A strict-correlation bound on the ground state of five electrons hopping on 9 sites of a square lattice

A finite lattice model has five spin-polarized electrons, at most one per site. The sites are A (0,0), B (1,0), C (2,0), D (3,0), E (1,1), F (2,1), G (3,1), H (2,2), J (2,3):

  A B C D
    E F G
      H
      J

The Coulomb pair energy 60/r is rounded to w = 60, 42, 30, 27, 21, 20, 19, 17 at squared distances r² = 1, 2, 4, 5, 8, 9, 10, 13. A uniform field, adding 6 per unit of the first coordinate, gives the rounded site energies v = A 0, B 6, C 12, D 18, E 6, F 12, G 18, H 12, J 12. With n_i counting the particles on site i, the Hamiltonian is Ĥ = T + Σ v_i n_i + W, where W is the total repulsion and T hops with amplitude −t = −3 along the bonds AB, BC, BE, CD, CF, DG, EF, FG, FH, HJ. E₀ is its lowest eigenvalue.

Bounds are rounded outwards (lower ones down, upper ones up). Gaps come from the printed numbers.

The pair energies are
   B  C  D  E  F  G  H  J
A 60 30 20 42 27 19 21 17
B    60 30 60 42 27 27 19
C       60 42 60 42 30 20
D          27 42 60 27 19
E             60 30 42 27
F                60 60 30
G                   42 27
H                      60

Upper bounds. Without hopping, the best configuration (list of occupied sites) is ADEGJ, with repulsion 20 + 42 + 19 + 17 + 27 + 60 + 19 + 30 + 27 + 27 = 288 and site energy 54, so E₀ ≤ 342. A trial vector from diagonalizing 126 states gives E₀ ≤ 337.85, with ⟨n⟩ = A 1.00, B 0.06, C 0.35, D 0.66, E 0.94, F 0.03, G 0.96, H 0.01, J 1.00 (rounding makes them total 5.01). Gaps are relative to the 4.15 that hopping gains.

Lower bounds. For any potential u, Ĥ = (T + Σ (v_i + u_i) n_i) + (W − Σ u_i n_i). The first part describes free fermions, and is at least the sum of its lowest filled levels, which are rounded down here. The second is classical, and is at least its minimum over the 126 configurations.
1. Take u = 0. The filled levels sum to −1.65 + 2.55 + 7.41 + 8.17 + 10.11 = 26.59. The classical minimum is 288, at ADEGJ. So E₀ ≥ 314.59 (gap 560%).
2. Take u = −v, which leaves bare hopping. The filled levels sum to −7.77 − 4.08 − 3.37 − 1.32 + 0.00 = −16.54. The classical minimum is 288 + 54 = 342, at ADEGJ. So E₀ ≥ 325.46 (gap 299%).
3. Take the mean field of the trial occupations, Σ_{j≠i} w_ij ⟨n_j⟩, rounded and shifted: u = (13, 114, 85, 56, 46, 133, 42, 103, 0). The filled levels sum to 11.91 + 12.91 + 51.76 + 59.27 + 74.23 = 210.08. The classical minimum is 356 − 419 = −63, at ABDFH. So E₀ ≥ 147.08 (gap 4597%).
4. Maximize over u, which is Kohn–Sham theory with the strictly correlated functional, and round: u = (10, 48, 41, 33, 44, 47, 33, 41, 0). The filled levels sum to 9.79 + 11.78 + 45.55 + 48.19 + 51.16 = 166.47. The classical minimum is 306 − 138 = 168, at ABDFJ (tied with ABDGH, ABDHJ, ACEGJ, ADEGJ and BDEGJ). So E₀ ≥ 334.47 (gap 81%).

Before u is rounded, mixtures of the free ground states and of the classical minima share one density, A 1.00, B 0.30, C 0.48, D 0.52, E 0.70, F 0.16, G 0.71, H 0.14, J 1.00 (uncertified; rounding makes them total 5.01). The determinant of the filled levels is itself a trial state, with energy at most 346.8, which is worse than not hopping at all. The gap of 3.38 has two sources: the trial vector lies 2.38 above step 4's sum of levels and 1.00 above its classical minimum. Eight of the vector's likeliest configurations are
configuration | repulsion W | Σu | W − Σu above its minimum | probability
ADEGJ | 288 | 120 | 0 | 0.571
ACEGJ | 296 | 128 | 0 | 0.328
ABDGJ | 298 | 124 | 6 | 0.040
ACDEJ | 304 | 128 | 8 | 0.013
ADEFJ | 311 | 134 | 9 | 0.012
ABDFJ | 306 | 138 | 0 | 0.0059
ABCGJ | 321 | 132 | 21 | 0.0058
ADFGJ | 321 | 123 | 30 | 0.0034

Changing the hopping, with u optimized anew and each gap relative to that hopping's gain:
t | E₀ ≥, with u = 0 | E₀ ≥, best u | E₀ ≤ | gap
1 | 321.4 | 340.957 | 341.355 | 62%
3 | 314.5 | 334.47 | 337.85 | 81%
10 | 281.4 | 304.09 | 314.92 | 40%
30 | 174.1 | 205.78 | 221.70 | 13%
100 | −210.3 | −166.58 | −148.33 | 3.7%